Raising a lower bound with dressed operators: 5 electrons in 7 orbitals of the radical [CH2]CCC

The radical C₄H₉ (SMILES [CH2]CCC, with its heavy atoms numbered from the left). Bond lengths in Å: C1–C2 1.47; C1–H5 1.07. We keep 5 electrons in 7 localized ROHF/cc-pVDZ orbitals of the doublet, and freeze the other 28. Filled in the mean field: 1 = σ(C1–C2), 2 = σ(C1–H5). Half filled: 3 = p(C1). Empty: 4 = σ*(C1–H5), 5 = σ*(C1–C2), 6 = outer σ(C1–H5), 7 = outer hybrid(C1). Outer orbitals lie beyond the valence shells.

Let a_p and b_p remove an up and a down electron from orbital p, and E_pq = a_p†a_q + b_p†b_q. Then H = Σ h_pq E_pq + ½ Σ (pq|rs) (E_pq E_rs − δ_qr E_ps) is defined by these rounded integrals, with h_pq = h_qp and (pq|rs) = (qp|rs) = (rs|pq). Any others are set to zero. That can drop small repulsion integrals, apart from their mean field, which we add to h. With that and the rounding, this H is only a model of the active space. Energies are in millihartree.
h11 = −2698, h22 = −2613, h33 = −2136, h44 = −1715, h55 = −1673, h66 = −1218, h77 = −1298, h12 = −147, h13 = −2, h14 = −52, h15 = −254, h16 = −183, h23 = −2, h24 = −264, h25 = −46, h26 = 260, h37 = 439, h45 = −46, h46 = 47, h47 = 2, h56 = −12, h57 = −7
(11|11) = 720, (11|22) = 398, (11|33) = 465, (11|44) = 412, (11|55) = 647, (11|66) = 371, (11|77) = 431, (22|22) = 704, (22|33) = 468, (22|44) = 643, (22|55) = 406, (22|66) = 451, (22|77) = 434, (33|33) = 525, (33|44) = 462, (33|55) = 457, (33|66) = 380, (33|77) = 473, (44|44) = 643, (44|55) = 418, (44|66) = 431, (44|77) = 434, (55|55) = 636, (55|66) = 366, (55|77) = 425, (66|66) = 378, (66|77) = 360, (77|77) = 454
(12|12) = 13, (13|13) = 35, (14|14) = 19, (15|15) = 149, (16|16) = 29, (17|17) = 21, (23|23) = 42, (24|24) = 152, (25|25) = 20, (26|26) = 68, (27|27) = 16, (34|34) = 26, (35|35) = 26, (37|37) = 104, (45|45) = 22, (46|46) = 29, (47|47) = 22, (56|56) = 19, (57|57) = 24, (67|67) = 16
(11|12) = 12, (11|16) = 87, (11|24) = 95, (11|25) = 33, (11|26) = −37, (11|37) = −129, (11|56) = 45, (22|12) = 17, (22|14) = 29, (22|15) = 92, (22|16) = 28, (22|26) = −138, (22|37) = −101, (33|12) = 14, (33|15) = 96, (33|16) = 39, (33|24) = 100, (33|26) = −49, (33|37) = −126, (33|56) = 25, (44|14) = 21, (44|15) = 99, (44|16) = 32, (44|26) = −113, (44|37) = −111, (44|46) = −12, (44|56) = 16, (55|16) = 70, (55|24) = 99, (55|25) = 24, (55|26) = −42, (55|37) = −128, (55|56) = 41, (66|15) = 55, (66|16) = 16, (66|24) = 24, (66|26) = −48, (66|37) = −55, (77|12) = 15, (77|15) = 94, (77|16) = 38, (77|24) = 86, (77|26) = −43, (77|37) = −112, (77|46) = −13, (77|56) = 25
(12|14) = 13, (12|15) = 12, (12|25) = 13, (12|37) = −13, (12|45) = 12, (13|17) = −23, (13|23) = 20, (13|34) = 13, (13|35) = 27, (13|47) = −14, (13|57) = −25, (14|45) = 17, (15|16) = 15, (15|24) = 38, (15|26) = −20, (15|37) = −57, (15|46) = −12, (15|56) = 20, (16|24) = 16, (16|37) = −31, (16|56) = 16, (17|23) = −14, (17|35) = −20, (17|57) = 21, (23|34) = 27, (23|35) = 14, (23|47) = −25, (23|57) = −17, (24|37) = −64, (24|45) = −12, (24|46) = −31, (24|56) = 17, (25|45) = 16, (26|37) = 33, (27|34) = −15, (34|47) = −19, (34|57) = −12, (35|57) = −22, (37|46) = 16, (37|56) = −26, (47|57) = 12

E₀ is the lowest energy of this finite-basis H for 5 electrons with total spin 1/2. ⟨H⟩ is linear in the moments γ_pq = ⟨E_pq⟩ and Γ(pq|rs) = ⟨E_pq E_rs⟩ − δ_qr γ_ps, the spin-free one- and two-electron reduced density matrices (RDMs). As H is real, we can take the state to be real, with γ_pq = γ_qp and Γ(pq|rs) = Γ(rs|pq) = Γ(qp|sr). Minimizing ⟨H⟩ over all values of the moments that meet a chosen set of necessary conditions is a semidefinite program, and gives a lower bound (the variational 2-RDM method, or bootstrap).

Our operators are the excitations E_pq, the triplet excitations M_pq = √6 b_p†a_q, the singlet pairs S_pq = b_q a_p + b_p a_q, the triplet pairs T_pq = √6 a_q a_p, the hole pairs S† and T†, and c_p = √2 a_p and c†. The square roots only clear fractions. Averaging a state over all directions of its spin leaves γ and Γ unchanged, so we always do so, for trial states too. Then γ and Γ determine the averages of our operators' products. Normal ordering gives
⟨S_pq†S_rs⟩ = Γ(pr|qs) + Γ(ps|qr)
⟨T_pq†T_rs⟩ = Γ(pr|qs) − Γ(ps|qr)
For holes, add 2δ_pq w_rs + 2δ_rs w_pq − δ_ps w_rq − δ_rq w_ps to each Γ(pq|rs), where w = δ − γ.

The N-representability conditions that we impose are:
- Sum rules, two for the number of electrons and one for the total spin: Σ γ_pp = 5, Σ_r Γ(pq|rr) = 4γ_pq and Σ Γ(pq|qp) = −4.
- Box bounds: 0 ≤ γ_pp ≤ 2, 0 ≤ Γ(pp|qq) ≤ 4, and any other γ is within ±1 and Γ within ±2.
- ⟨A†A⟩ ≥ 0 for each single operator A above.
- The square O†O has ⟨O†O⟩ ≥ 0 for every real combination O of the operators in a chosen basis, so that their moment matrix ⟨A†B⟩ is positive semidefinite. It has a block for each type of operator, and the constant 1 counts as type E. Complete blocks give the P (S, T), Q (S†, T†) and G (E, M) conditions.

This H is small enough to diagonalize, so we do that first. To make a trial state, we take the main kets of the exact lowest state, and optimize and round their amplitudes. This trial state, which we don't normalize, gives an upper bound. In its kets, pq creates the singlet pair a_p†b_q† + a_q†b_p†, pp creates a_p†b_p†, and a lone p creates a_p†.
ψ = 200|11 22 3⟩ − 16|11 44 3⟩ − 15|22 55 3⟩ − 7|11 23 4⟩ − 6|11 66 3⟩ − 6|13 22 5⟩ − 4|11 24 3⟩ + 4|11 24 7⟩ − 4|11 26 7⟩ − 3|15 22 3⟩ + 3|15 22 7⟩ − 3|15 24 3⟩ + 3|16 22 7⟩ − 3|22 57 1⟩ + 2|11 35 2⟩ − 2|11 47 2⟩ + 2|15 26 3⟩ − 2|17 33 2⟩ − 2|22 33 7⟩ − 2|22 66 3⟩ − 2|22 77 3⟩ − |16 24 3⟩ + |44 55 3⟩
Its energy is U ≈ −8018.829, and its correlation energy, counted from its first ket, is 40. The orbitals hold 1.98, 1.98, 1.00, 0.02, 0.02, 0.00 and 0.00 electrons. By the gap we mean U minus the lower bound, and by a gain or loss a rise or fall of the lower bound. We also solve with complete blocks beforehand, and use that bound and E₀ to judge our progress and decide when to stop.

We start with these operators in the basis:
Complete blocks: E, M
The bound is then −8046.43.

The solver's cost grows with the size of the moment matrix, so here we add dressed operators: fixed combinations of up to 7 terms, each of which takes only one row. To find candidates, we take the matrix that each block would have if it were complete, as 1 − θ times its value at the minimizer plus θ times its value in ψ. We search it for small submatrices with a negative eigenvalue, and round the lowest eigenvectors of the most promising. There are three ways to use each: imposing only its own square, adding it to the basis as one operator, so that it can mix with the others in its block, and adding each of its terms separately. Each way includes the one before. At each step we try each candidate as one operator, and keep the one that gains most. Afterwards we compare the three ways for the winner and a random sample of the others. Choices are made before rounding, and ties or very near ties are broken arbitrarily. Gains, losses and computed bounds follow from the rounded gaps, so a very small gain or loss shows as zero. Moments, matrix entries, weights and other diagnostics are each rounded from unrounded values, so they can disagree in the last digits, or show as zero when small. Numbers are computed in floating point unless they are called proved. Proved bounds are rounded outwards, and the windows between them come from the printed numbers, as do percentages. By the minimizer we mean the optimal moments, taken near their analytic centre if they aren't unique.

The dual solution is a certificate: it writes ⟨H⟩ as the bound plus nonnegative terms, such as weighted squares. A term's slack is its value in ψ, so the slacks add up to the gap and show where the bound, or ψ, falls short. In a tight certificate, an operator's square can therefore have a large weight only if the operator nearly annihilates ψ. A certificate's split into squares isn't unique, so squares that we quote in different places can come from different splits. If a square averages to −v at the minimizer, forcing it up to zero should raise the bound by about kv²/2, where k is its stiffness. A new operator often gains more than that, since it allows other squares too. One extra solve gives the stiffness of every square: 1/k = gᵀ(∇²Φ)⁻¹g, where g is the gradient of that average with respect to the independent moments, and Φ = −μ Σ log det is the interior-point solver's barrier, summed over the blocks and scalar inequalities, at the central path's point with μ = gap/200.

Step 1. The gap is 27.60. We try 13 candidates, and show 5.
Terms with most slack, taking at most one from each block: the square of E37 − 0.52 E24 − 0.45 E16 − 0.33 E15 + … with weight 226 has 3.2; the square of M37 − 0.55 M24 + 0.38 M14 − 0.33 M15 + … with weight 41 has 2.2.
The off-diagonal moments that lower the minimizer's energy most, relative to ψ, are Γ(37|37) = −0.08 (0.00 in ψ; coefficient 104 in ⟨H⟩, counting every term with this moment), Γ(15|15) = −0.20 (−0.15 in ψ; coefficient 149 in ⟨H⟩) and Γ(24|24) = −0.21 (−0.16 in ψ; coefficient 152 in ⟨H⟩).
θ | O | ⟨O†O⟩ | in ψ | k | kv²/2 | gain from its square | as one operator | as separate terms
0 | S33 + 0.7 S44 + 0.7 S55 + 0.6 S77 + 0.2 S11 + 0.2 S22 | −0.77 | 0.16 | 11 | 3.3 | 4.10 | 4.10 | 8.04
0 | S44 + S55 + 0.9 S66 + 0.2 S11 + 0.2 S22 | −0.41 | 0.089 | 52 | 4.4 | 5.28 | 5.28 | 6.50
0.7 | S22† + 0.9 S33† + 0.7 S11† + 0.1 S44† + 0.1 S55† + 0.1 S66† | −0.50 | 0.041 | 15 | 1.9 | 2.28 | 2.28 | 5.16
0.7 | S22† + 0.9 S33† + 0.1 S44† | −0.25 | 0.018 | 27 | 0.84 | 0.99 | 0.99 | 1.02
0.7 | T37 − 0.8 T15 | −0.022 | 0.0006 | 1300 | 0.31 | 0.64 | 0.64 | 0.64
We keep S44 + S55 + 0.9 S66 + 0.2 S11 + 0.2 S22. Since S66 takes an electron from the nearly empty outer σ(C1–H5), it nearly annihilates ψ, and its square averages to only 0.0039 there.

Step 2. The gap is 22.32. We try 14 candidates, and show 5.
The minimizer has Γ(13|57) = 0.006 (0.001 in ψ; coefficient −50 in ⟨H⟩) and Γ(17|53) = −0.005 (−0.001 in ψ; coefficient −40 in ⟨H⟩). For A = T15 and B = T37,
⟨A†A⟩ = Γ(11|55) − Γ(15|51) = 0
⟨A†B⟩ = Γ(13|57) − Γ(17|53) = 0.011, ⟨B†B⟩ = Γ(33|77) − Γ(37|73) = 0
So O = A − B has ⟨O†O⟩ = −0.022, against 0.0012 in ψ.
θ | O | ⟨O†O⟩ | in ψ | k | kv²/2 | gain from its square | as one operator | as separate terms
0 | S33 + S77 | −0.31 | 0.002 | 73 | 3.5 | 2.62 | 3.42 | 3.83
0 | S33 + 0.7 S77 − 0.5 S45 + 0.4 S44 + 0.3 S55 + 0.1 S22 | −0.50 | 0.023 | 43 | 5.4 | 3.80 | 3.90 | 5.17
0 | S33 + 0.8 S77 − 0.6 S45 | −0.38 | 0.002 | 43 | 3.1 | 2.99 | 3.73 | 4.50
0 | S33† + 0.9 S22† | −0.19 | 0.039 | 28 | 0.51 | 0.58 | 0.58 | 0.58
0 | T15 − T37 | −0.022 | 0.0012 | 1000 | 0.24 | 0.56 | 0.56 | 0.56
We keep S33 + 0.7 S77 − 0.5 S45 + 0.4 S44 + 0.3 S55 + 0.1 S22. Since S55 takes an electron from the nearly empty σ*(C1–C2), it nearly annihilates ψ, and its square averages to only 0.022 there.

Step 3. The gap is 18.42. We try 13 candidates, and show 4.
Slack in each block or other part of the certificate, leaving out any that rounds to zero: single operators 1.0, E 10.1, M 5.1, S 2.2.
Terms with most slack: the square of E13 − 0.99 E57 + 0.95 E23 + 0.8 E35 + … with weight 68 has 2.9; the square of S44 + 0.99 S55 + 0.88 S66 + 0.2 S22 + … with weight 21 has 1.8; the square of M13 − 0.97 M57 + 0.76 M23 − 0.69 M17 + … with weight 20 has 1.4.
Off the diagonal, the energy is lowered most by γ37 = −0.006 (−0.001 in ψ; coefficient 878 in ⟨H⟩), Γ(15|15) = −0.175 (−0.148 in ψ; coefficient 149 in ⟨H⟩), Γ(24|24) = −0.184 (−0.157 in ψ; coefficient 152 in ⟨H⟩) and Γ(37|37) = −0.034 (0.000 in ψ; coefficient 104 in ⟨H⟩).
The minimizer has Γ(37|37) = −0.034 (0.000 in ψ; coefficient 104 in ⟨H⟩), Γ(33|33) = 0.003 and Γ(77|77) = 0.002. For O = S33 + S77,
⟨O†O⟩ = 2Γ(33|33) + 2Γ(77|77) + 4Γ(37|37) = 0.006 + 0.004 − 0.136 = −0.126, against 0.002 in ψ.
θ | O | ⟨O†O⟩ | in ψ | k | kv²/2 | gain from its square | as one operator | as separate terms
0 | S33 + S77 | −0.13 | 0.002 | 49 | 0.41 | 0.39 | 0.58 | 0.96
0 | S33† + 0.9 S22† + 0.5 S11† + 0.1 S44† + 0.1 S66† | −0.33 | 0.044 | 19 | 1.0 | 1.05 | 1.05 | 1.10
0 | T15 − 0.7 T37 + 0.6 T24 | −0.016 | 0.0032 | 1100 | 0.14 | 0.30 | 0.30 | 0.42
0.7 | T37 − 0.8 T15 − 0.2 T24 | −0.013 | 0.0008 | 1600 | 0.14 | 0.30 | 0.30 | 0.42
We keep S33† + 0.9 S22† + 0.5 S11† + 0.1 S44† + 0.1 S66†. To see why S22† and S44† go together, note that S22†|11 44 3⟩ = S44†|11 22 3⟩. These kets have amplitudes −16 and 200 in ψ, so they cancel in S22† + 0.08 S44†. Its square averages to 0.0037 in ψ, against 0.029 for S22† alone.

Step 4. The gap is 17.37. We try 13 candidates, and show 5.
The minimizer has Γ(17|53) = −0.005 (−0.001 in ψ; coefficient −40 in ⟨H⟩), Γ(13|57) = 0.0043 (0.0011 in ψ; coefficient −50 in ⟨H⟩), Γ(11|55) = 0.000 (0.004 in ψ), Γ(15|51) = 0.000, Γ(33|77) = 0.002 and Γ(37|73) = 0.002. For O = T15 − T37,
⟨O†O⟩ = [Γ(11|55) − Γ(15|51)] + [Γ(33|77) − Γ(37|73)] − 2[Γ(13|57) − Γ(17|53)] = 0.0000 + 0.0000 − 0.0186 = −0.0186, against 0.0012 in ψ.
θ | O | ⟨O†O⟩ | in ψ | k | kv²/2 | gain from its square | as one operator | as separate terms
0 | S33 + S77 | −0.14 | 0.002 | 50 | 0.49 | 0.50 | 0.68 | 1.11
0 | S12† + 0.9 S33† | −0.027 | 0.014 | 39 | 0.01 | 0.02 | 0.04 | 0.06
0 | T15 − T37 | −0.019 | 0.0012 | 1200 | 0.22 | 0.42 | 0.42 | 0.42
0.7 | T37 − 0.8 T15 | −0.014 | 0.0006 | 1900 | 0.19 | 0.42 | 0.42 | 0.42
0 | T15 − 0.8 T37 + 0.6 T24 | −0.022 | 0.0030 | 970 | 0.23 | 0.49 | 0.49 | 0.57
We keep S33 + S77.

Step 5. The gap is 16.69. We try 12 candidates, and show 5.
The minimizer has Γ(26|26) = −0.095 (−0.06 in ψ; coefficient 68 in ⟨H⟩), Γ(66|66) = 0 (0.0020 in ψ) and Γ(22|22) = 1.97. For O = S66 + 0.05 S22,
⟨O†O⟩ = 2Γ(66|66) + 0.005Γ(22|22) + 0.2Γ(26|26) = 0.0000 + 0.0099 − 0.0190 = −0.0091, against 0.0020 in ψ.
θ | O | ⟨O†O⟩ | in ψ | k | kv²/2 | gain from its square | as one operator | as separate terms
0 | S15 + 0.9 S24 | −0.013 | 0.0083 | 2300 | 0.19 | 0.30 | 0.30 | 0.31
0 | S33 − S66 − 0.4 S46 | −0.12 | 0.005 | 17 | 0.12 | 0.12 | 1.14 | 1.19
0 | S33 − S66 | −0.10 | 0.005 | 20 | 0.10 | 0.11 | 1.12 | 1.15
0 | S66 + 0.05 S22 | −0.0091 | 0.0020 | 3400 | 0.14 | 0.26 | 0.68 | 0.76
0 | T15 − 0.9 T37 + 0.5 T24 | −0.026 | 0.0024 | 1000 | 0.34 | 0.66 | 0.66 | 0.72
We keep S33 − S66 − 0.4 S46.

Step 6. The gap is 15.55. We try 12 candidates, and show 5.
The minimizer has Γ(13|57) = 0.007 (0.001 in ψ; coefficient −50 in ⟨H⟩) and Γ(17|53) = −0.006 (−0.001 in ψ; coefficient −40 in ⟨H⟩). For A = T15, B = T37 and C = T24,
⟨A†A⟩ = Γ(11|55) − Γ(15|51) = 0
⟨A†B⟩ = Γ(13|57) − Γ(17|53) = 0.013, ⟨B†B⟩ = Γ(33|77) − Γ(37|73) = 0
⟨A†C⟩ = Γ(12|54) − Γ(14|52) = −0.004, ⟨B†C⟩ = Γ(23|47) − Γ(27|43) = 0.004, ⟨C†C⟩ = Γ(22|44) − Γ(24|42) = 0
So O = A − B + 0.5C has ⟨O†O⟩ = −0.034, against 0.0022 in ψ.
θ | O | ⟨O†O⟩ | in ψ | k | kv²/2 | gain from its square | as one operator | as separate terms
0.7 | S11† + S22† + 0.1 S44† + 0.1 S55† + 0.04 S66† | −0.043 | 0.0055 | 150 | 0.14 | 0.20 | 0.34 | 0.46
0.7 | S12† + 0.6 S33† | −0.031 | 0.0065 | 98 | 0.05 | 0.06 | 0.11 | 0.12
0 | T15 − T37 | −0.025 | 0.0012 | 1600 | 0.50 | 0.80 | 0.80 | 0.80
0.7 | T37 − 0.8 T15 − 0.3 T24 | −0.024 | 0.0010 | 1900 | 0.55 | 0.98 | 0.98 | 0.99
0 | T15 − T37 + 0.5 T24 | −0.034 | 0.0022 | 950 | 0.55 | 0.95 | 0.95 | 0.99
We keep T37 − 0.8 T15 − 0.3 T24.

Step 7. The gap is 14.57. We try 14 candidates, and show 5.
The minimizer has Γ(34|35) = 0.008 (0.000 in ψ; coefficient 0 in ⟨H⟩). For A = S33, B = S45, C = S56 and D = S55,
⟨A†A⟩ = 2Γ(33|33) = 0.000
⟨A†B⟩ = 2Γ(34|35) = 0.017, ⟨B†B⟩ = Γ(44|55) + Γ(45|54) = 0.003
⟨A†C⟩ = 2Γ(35|36) = −0.007, ⟨B†C⟩ = Γ(45|56) + Γ(46|55) = −0.001, ⟨C†C⟩ = Γ(55|66) + Γ(56|65) = 0
⟨A†D⟩ = 2Γ(35|35) = 0.01, ⟨B†D⟩ = 2Γ(45|55) = 0.00, ⟨C†D⟩ = 2Γ(55|56) = 0.00, ⟨D†D⟩ = 2Γ(55|55) = 0.03
So O = A − 0.8B + 0.4C − 0.1D has ⟨O†O⟩ = −0.032, against 0.0019 in ψ.
θ | O | ⟨O†O⟩ | in ψ | k | kv²/2 | gain from its square | as one operator | as separate terms
0.7 | S33 − S45 | −0.030 | 0.0017 | 67 | 0.03 | 0.04 | 0.07 | 0.14
0 | S33 − 0.8 S45 + 0.4 S56 − 0.1 S55 | −0.032 | 0.0019 | 38 | 0.02 | 0.02 | 0.05 | 0.38
0.7 | S12† + 0.8 S33† + 0.4 S11† + 0.03 S55† | −0.083 | 0.011 | 52 | 0.18 | 0.24 | 0.37 | 0.74
0.7 | T47 − 0.7 T67 + 0.5 T17 − 0.4 T35 + 0.3 T57 − 0.1 T34 − 0.04 T23 | −0.0080 | 0.0017 | 600 | 0.02 | 0.04 | 0.04 | 0.08
0.7 | T26 − 0.8 T37 − 0.3 T16 + 0.2 T14 + 0.2 T15 | −0.0075 | 0.0021 | 1200 | 0.03 | 0.12 | 0.21 | 0.39
We keep S12† + 0.8 S33† + 0.4 S11† + 0.03 S55†. Note that S11†|22 55 3⟩ = S55†|11 22 3⟩. These kets have amplitudes −15 and 200 in ψ, so they cancel in S11† + 0.075 S55†. Its square averages to 0.0013 in ψ, against 0.023 for S11† alone.

Step 8. The gap is 14.20. We try 14 candidates, and show 5.
The minimizer has Γ(14|14) = −0.07 (0.00 in ψ; coefficient 19 in ⟨H⟩) and Γ(25|25) = −0.08 (0.00 in ψ; coefficient 20 in ⟨H⟩). For A = S11†, B = S22†, C = S44† and D = S55†,
⟨A†A⟩ = 4 − 4γ11 + 2Γ(11|11) = 0.035
⟨A†B⟩ = 2Γ(12|12) = 0.003, ⟨B†B⟩ = 4 − 4γ22 + 2Γ(22|22) = 0.042
⟨A†C⟩ = 2Γ(14|14) = −0.15, ⟨B†C⟩ = 2Γ(24|24) = −0.36, ⟨C†C⟩ = 4 − 4γ44 + 2Γ(44|44) = 3.95
⟨A†D⟩ = 2Γ(15|15) = −0.34, ⟨B†D⟩ = 2Γ(25|25) = −0.16, ⟨C†D⟩ = 2Γ(45|45) = 0.03, ⟨D†D⟩ = 4 − 4γ55 + 2Γ(55|55) = 3.96
So O = A + 0.9B + 0.1C + 0.1D has ⟨O†O⟩ = −0.037, against 0.012 in ψ.
θ | O | ⟨O†O⟩ | in ψ | k | kv²/2 | gain from its square | as one operator | as separate terms
0.7 | S46 + 0.9 S33 | −0.016 | 0.0010 | 25 | <0.01 | 0.00 | 0.00 | 0.05
0 | S34 − 0.9 S47 + 0.2 S23 | −0.017 | 0.017 | 950 | 0.14 | 0.19 | 0.19 | 0.28
0 | S11† + 0.9 S22† + 0.1 S44† + 0.1 S55† | −0.037 | 0.012 | 190 | 0.13 | 0.16 | 0.34 | 0.51
0.7 | S22† + 0.9 S11† + 0.1 S44† + 0.1 S55† + 0.04 S66† | −0.048 | 0.0071 | 190 | 0.22 | 0.29 | 0.42 | 0.52
0.7 | T26 − 0.8 T37 − 0.3 T16 + 0.2 T14 + 0.1 T25 | −0.0084 | 0.0021 | 1200 | 0.04 | 0.13 | 0.16 | 0.38
We keep S22† + 0.9 S11† + 0.1 S44† + 0.1 S55† + 0.04 S66†.

Step 9. The gap is 13.78. We try 15 candidates, and show 4.
Slack by part: single operators 0.7, E 8.1, M 3.9, S 0.8, S† 0.2, T 0.1.
Off the diagonal, the energy is lowered most by γ37 = −0.011 (−0.001 in ψ; coefficient 878 in ⟨H⟩), Γ(15|15) = −0.171 (−0.148 in ψ; coefficient 149 in ⟨H⟩), Γ(24|24) = −0.178 (−0.157 in ψ; coefficient 152 in ⟨H⟩) and Γ(24|37) = 0.072 (0.049 in ψ; coefficient −128 in ⟨H⟩).
The minimizer has Γ(12|54) = −0.007 (0.000 in ψ; coefficient 24 in ⟨H⟩), Γ(14|52) = −0.004 (0.000 in ψ; coefficient 0 in ⟨H⟩), Γ(11|55) = 0.000 (0.004 in ψ), Γ(15|51) = 0.000, Γ(22|44) = 0.001 and Γ(24|42) = 0.001. For O = S15 + 0.9 S24,
⟨O†O⟩ = [Γ(11|55) + Γ(15|51)] + 0.81[Γ(22|44) + Γ(24|42)] + 1.8[Γ(12|54) + Γ(14|52)] = 0.0000 + 0.0016 − 0.0198 = −0.0182, against 0.0083 in ψ.
θ | O | ⟨O†O⟩ | in ψ | k | kv²/2 | gain from its square | as one operator | as separate terms
0 | S15 + 0.9 S24 | −0.018 | 0.0083 | 2300 | 0.37 | 0.33 | 0.35 | 0.38
0 | S33 + 0.8 S44 + 0.6 S56 + 0.5 S66 − 0.4 S55 + 0.1 S22 | −0.058 | 0.0056 | 8.7 | 0.01 | 0.02 | 0.27 | 0.57
0.7 | S33 + 0.7 S56 + 0.6 S44 − 0.5 S55 − 0.04 S11 + 0.04 S22 | −0.048 | 0.0016 | 9.0 | 0.01 | 0.01 | 0.17 | 0.57
0 | T17 − 0.5 T35 | −0.0048 | 0.0046 | 3900 | 0.04 | 0.07 | 0.07 | 0.07
We keep S15 + 0.9 S24.

Step 10. The gap is 13.43. We try 16 candidates, and show 4.
Terms with most slack: the square of E17 − 0.86 E35 + 0.85 E57 − 0.83 E13 + … with weight 54 has 1.8; the square of M24 + 0.6 M15 − 0.43 M37 + 0.18 M16 + … with weight 79 has 0.7.
The minimizer has Γ(16|42) = 0.008 (0.003 in ψ; coefficient 32 in ⟨H⟩) and Γ(26|62) = 0.0020 (0.0005 in ψ; coefficient 68 in ⟨H⟩). For A = T26 and B = T14,
⟨A†A⟩ = Γ(22|66) − Γ(26|62) = 0
⟨A†B⟩ = Γ(12|46) − Γ(16|42) = −0.0118, ⟨B†B⟩ = Γ(11|44) − Γ(14|41) = 0.053
So O = A + 0.2B has ⟨O†O⟩ = −0.0026, against 0.0021 in ψ.
θ | O | ⟨O†O⟩ | in ψ | k | kv²/2 | gain from its square | as one operator | as separate terms
0 | S33 + S56 | −0.023 | 0.0014 | 10 | <0.01 | 0.00 | 0.01 | 0.05
0.7 | S33 + 0.9 S44 + 0.08 S22 | −0.026 | 0.0015 | 24 | 0.01 | 0.01 | 0.13 | 0.36
0 | T26 + 0.2 T14 | −0.0026 | 0.0021 | 22000 | 0.07 | 0.19 | 0.19 | 0.25
0.7 | T26 − 0.3 T15 − 0.3 T16 + 0.1 T14 | −0.0059 | 0.0017 | 7100 | 0.12 | 0.27 | 0.32 | 0.44
We keep T26 − 0.3 T15 − 0.3 T16 + 0.1 T14.

Step 11. The gap is 13.11. We try 14 candidates, and show 6.
The minimizer has Γ(13|23) = −0.011 (0.000 in ψ; coefficient 40 in ⟨H⟩). For A = S12† and B = S33†,
⟨A†A⟩ = 2 − γ11 − γ22 + Γ(11|22) + Γ(12|21) = 0.008
⟨A†B⟩ = 2Γ(13|23) = −0.022, ⟨B†B⟩ = 4 − 4γ33 + 2Γ(33|33) = 0.020
So O = A + 0.8B has ⟨O†O⟩ = −0.014, against 0.011 in ψ.
θ | O | ⟨O†O⟩ | in ψ | k | kv²/2 | gain from its square | as one operator | as separate terms
0.7 | S56 + 0.9 S33 | −0.037 | 0.0011 | 12 | 0.01 | 0.00 | 0.01 | 0.05
0.7 | S33 + 0.8 S56 + 0.5 S44 − 0.5 S55 + 0.04 S22 − 0.03 S11 | −0.059 | 0.0016 | 8.3 | 0.01 | 0.01 | 0.10 | 0.51
0 | S12† + 0.9 S33† − 0.4 S11† | −0.025 | 0.017 | 65 | 0.02 | 0.03 | 0.06 | 0.08
0 | S12† + 0.8 S33† | −0.014 | 0.011 | 250 | 0.02 | 0.05 | 0.06 | 0.07
0 | T17 − 0.5 T35 | −0.0037 | 0.0046 | 4000 | 0.03 | 0.03 | 0.03 | 0.03
0 | T17 − 0.6 T35 + 0.5 T47 − 0.5 T67 − 0.2 T34 − 0.04 T23 | −0.010 | 0.0060 | 920 | 0.05 | 0.06 | 0.06 | 0.07
We keep S33 + 0.8 S56 + 0.5 S44 − 0.5 S55 + 0.04 S22 − 0.03 S11. Note that S55|22 55 3⟩ = S11|11 22 3⟩. These kets have amplitudes −15 and 200 in ψ, so they cancel in S55 + 0.075 S11. Its square averages to 0.00012 in ψ, against 0.022 for S55 alone.

Step 12. The gap is 13.01. We try 14 candidates, and show 6.
The minimizer has Γ(13|23) = −0.010 (0.000 in ψ; coefficient 40 in ⟨H⟩). For A = S12† and B = S33†,
⟨A†A⟩ = 2 − γ11 − γ22 + Γ(11|22) + Γ(12|21) = 0.007
⟨A†B⟩ = 2Γ(13|23) = −0.021, ⟨B†B⟩ = 4 − 4γ33 + 2Γ(33|33) = 0.018
So O = A + 0.8B has ⟨O†O⟩ = −0.015, against 0.011 in ψ.
θ | O | ⟨O†O⟩ | in ψ | k | kv²/2 | gain from its square | as one operator | as separate terms
0.7 | S46 + 0.9 S33 | −0.012 | 0.0010 | 26 | <0.01 | 0.01 | 0.02 | 0.16
0 | S34 − S47 + 0.7 S67 + 0.2 S23 | −0.029 | 0.014 | 390 | 0.16 | 0.26 | 0.26 | 0.34
0 | S34 − S47 + 0.2 S23 | −0.018 | 0.016 | 780 | 0.13 | 0.19 | 0.19 | 0.26
0 | S12† + 0.8 S33† | −0.015 | 0.011 | 250 | 0.03 | 0.07 | 0.07 | 0.10
0 | T15 − 0.9 T24 − 0.8 T37 + 0.3 T16 + 0.2 T14 | −0.012 | 0.0071 | 430 | 0.03 | 0.05 | 0.06 | 0.16
0.7 | T37 − 0.6 T15 + 0.3 T24 − 0.3 T56 − 0.1 T14 + 0.01 T12 | −0.0055 | 0.0011 | 1700 | 0.03 | 0.05 | 0.06 | 0.14
We keep S34 − S47 + 0.7 S67 + 0.2 S23.

Step 13. The gap is 12.75. We try 14 candidates, and show 5.
The minimizer has Γ(16|37) = 0.07 (0.03 in ψ; coefficient −62 in ⟨H⟩) and Γ(13|34) = −0.06 (0.00 in ψ; coefficient 26 in ⟨H⟩). For A = S67, B = S34 and C = S13,
⟨A†A⟩ = Γ(66|77) + Γ(67|76) = 0.0014
⟨A†B⟩ = Γ(36|47) + Γ(37|46) = 0.0055, ⟨B†B⟩ = Γ(33|44) + Γ(34|43) = 0.011
⟨A†C⟩ = Γ(16|37) + Γ(17|36) = 0.043, ⟨B†C⟩ = Γ(13|34) + Γ(14|33) = −0.057, ⟨C†C⟩ = Γ(11|33) + Γ(13|31) = 0.99
So O = A − 0.6B − 0.1C has ⟨O†O⟩ = −0.0068, against 0.010 in ψ.
θ | O | ⟨O†O⟩ | in ψ | k | kv²/2 | gain from its square | as one operator | as separate terms
0 | S33 + 0.7 S44 − 0.7 S56 + 0.6 S46 + 0.1 S22 | −0.035 | 0.0091 | 10 | 0.01 | 0.01 | 0.13 | 0.39
0 | S67 − 0.6 S34 − 0.1 S13 | −0.0068 | 0.010 | 1600 | 0.04 | 0.06 | 0.06 | 0.09
0 | S33† − 0.8 S11† + 0.6 S12† + 0.4 S22† − 0.1 S55† | −0.046 | 0.027 | 21 | 0.02 | 0.03 | 0.05 | 0.09
0.7 | S11† − 0.8 S12† − 0.8 S33† − 0.6 S22† + 0.07 S55† − 0.04 S44† | −0.058 | 0.012 | 18 | 0.03 | 0.04 | 0.06 | 0.09
0.7 | T56 − 0.9 T46 − 0.4 T45 | −0.0042 | 0.00002 | 700 | 0.01 | 0.01 | 0.02 | 0.03
We keep S33 + 0.7 S44 − 0.7 S56 + 0.6 S46 + 0.1 S22. Note that S44|11 44 3⟩ = S22|11 22 3⟩. These kets have amplitudes −16 and 200 in ψ, so they cancel in S44 + 0.08 S22. Its square averages to 0.00009 in ψ, against 0.025 for S44 alone.

Step 14. The gap is 12.62. We try 15 candidates, and show 5.
The minimizer has Γ(23|23) = −0.013 (0.000 in ψ; coefficient 42 in ⟨H⟩) and Γ(13|23) = −0.010 (0.000 in ψ; coefficient 40 in ⟨H⟩). For A = S33†, B = S12†, C = S11† and D = S22†,
⟨A†A⟩ = 4 − 4γ33 + 2Γ(33|33) = 0.013
⟨A†B⟩ = 2Γ(13|23) = −0.019, ⟨B†B⟩ = 2 − γ11 − γ22 + Γ(11|22) + Γ(12|21) = 0.008
⟨A†C⟩ = 2Γ(13|13) = 0.022, ⟨B†C⟩ = −2γ12 + 2Γ(11|12) = 0.003, ⟨C†C⟩ = 4 − 4γ11 + 2Γ(11|11) = 0.04
⟨A†D⟩ = 2Γ(23|23) = −0.025, ⟨B†D⟩ = −2γ12 + 2Γ(12|22) = 0.003, ⟨C†D⟩ = 2Γ(12|12) = 0.016, ⟨D†D⟩ = 4 − 4γ22 + 2Γ(22|22) = 0.04
So O = A + 0.6B − 0.5C + 0.5D has ⟨O†O⟩ = −0.042, against 0.028 in ψ.
θ | O | ⟨O†O⟩ | in ψ | k | kv²/2 | gain from its square | as one operator | as separate terms
0 | S55 + 0.7 S44 − 0.6 S46 − 0.3 S37 + 0.1 S11 + 0.1 S22 | −0.019 | 0.010 | 430 | 0.08 | 0.07 | 0.14 | 0.36
0.7 | S11† − 0.8 S33† − 0.7 S12† − 0.7 S22† + 0.07 S55† − 0.05 S44† | −0.063 | 0.012 | 18 | 0.04 | 0.05 | 0.07 | 0.10
0 | S33† + 0.6 S12† − 0.5 S11† + 0.5 S22† | −0.042 | 0.028 | 30 | 0.03 | 0.04 | 0.08 | 0.10
0.7 | T37 − 0.5 T15 + 0.3 T24 + 0.3 T46 − 0.3 T56 − 0.1 T14 + 0.01 T12 | −0.0064 | 0.0011 | 1500 | 0.03 | 0.06 | 0.09 | 0.19
0.7 | T37 − 0.7 T15 + 0.3 T24 | −0.0043 | 0.00076 | 2300 | 0.02 | 0.04 | 0.04 | 0.07
We keep S55 + 0.7 S44 − 0.6 S46 − 0.3 S37 + 0.1 S11 + 0.1 S22.

Step 15. The gap is 12.48. We try 15 candidates, and show 6.
The minimizer has Γ(16|37) = 0.07 (0.03 in ψ; coefficient −62 in ⟨H⟩) and Γ(13|34) = −0.06 (0.00 in ψ; coefficient 26 in ⟨H⟩). For A = S67, B = S34 and C = S13,
⟨A†A⟩ = Γ(66|77) + Γ(67|76) = 0.0016
⟨A†B⟩ = Γ(36|47) + Γ(37|46) = 0.0053, ⟨B†B⟩ = Γ(33|44) + Γ(34|43) = 0.011
⟨A†C⟩ = Γ(16|37) + Γ(17|36) = 0.043, ⟨B†C⟩ = Γ(13|34) + Γ(14|33) = −0.057, ⟨C†C⟩ = Γ(11|33) + Γ(13|31) = 0.99
So O = A − 0.6B − 0.1C has ⟨O†O⟩ = −0.0063, against 0.010 in ψ.
θ | O | ⟨O†O⟩ | in ψ | k | kv²/2 | gain from its square | as one operator | as separate terms
0 | S33 + S46 | −0.0090 | 0.0012 | 37 | <0.01 | 0.00 | 0.04 | 0.12
0 | S67 − 0.6 S34 − 0.1 S13 | −0.0063 | 0.010 | 1700 | 0.03 | 0.05 | 0.06 | 0.09
0.7 | S33 + 0.7 S46 + 0.4 S55 + 0.4 S56 + 0.3 S15 + 0.03 S11 | −0.013 | 0.0011 | 25 | <0.01 | 0.00 | 0.03 | 0.33
0 | S35 − S67 − 0.9 S57 + 0.2 S13 | −0.018 | 0.015 | 340 | 0.06 | 0.08 | 0.10 | 0.18
0.7 | S11† − S12† − 0.7 S33† + 0.08 S55† | −0.039 | 0.010 | 39 | 0.03 | 0.04 | 0.06 | 0.11
0 | T15 − 0.9 T37 − 0.8 T24 + 0.4 T16 + 0.2 T14 | −0.012 | 0.0066 | 460 | 0.03 | 0.07 | 0.07 | 0.17
We keep S35 − S67 − 0.9 S57 + 0.2 S13.

With 15 dressed operators, the bound is −8031.21 and the gap is 12.38. We stop here to keep the program small. The operators' squares alone would leave a gap of 15.06, and their separate terms (33 operators) would leave 11.52.
For comparison, a greedy search with up to 15 plain operators, which also adds many operators at once and prunes them, picks these, with the gap after each: S33 and S77 → 24.68; S11, S22, S44 and S55 → 19.56; S66 → 16.80; S45 → 16.27; S22† and S33† → 15.45; T15 and T37 → 14.75; S11† → 14.48; S12† → 14.26; S44† → 14.04.

Completing every block, which gives all of P, Q and G, would leave a gap of 10.44. Adding the T1 and T2 conditions as well, ⟨O†O + OO†⟩ ≥ 0 for every cubic O, would leave 2.587.

The sum-of-squares certificate for the conditions that we chose, rounded to rational numbers and verified in exact arithmetic, proves E₀ ≥ −8031.21. These are some of its main squares:
weight | operator | slack
399 | E15 − 0.33 E37 + 0.15 E16 + 0.25 + … | 0.4
339 | E24 − 0.23 E37 − 0.16 E44 + 0.31 + … | 0.6
250 | E26 − 0.25 E22 − 0.23 E44 + 0.45 + … | 0.3
150 | E11 + 0.9 E55 + 0.39 E56 − 1.39 + … | 0.8
103 | M15 − 0.33 M37 + 0.15 M55 + 0.14 M11 + … | 0.4
89 | M24 − 0.28 M37 + 0.18 M44 − 0.17 M55 + … | 0.5
The sum E22 + E44 counts the electrons in σ(C1–H5) and σ*(C1–H5) together, and that number fluctuates much less than its parts: its variance is 0.0051 in ψ, against 0.034 for E22 alone.

With the trial state, we have proved −8031.21 ≤ E₀ ≤ −8018.82, a window of 12.39, or 31% of ψ's correlation energy. Our earlier diagonalization gave E₀ ≈ −8020.24, so the lower bound is off by 10.97 and the upper by 1.42.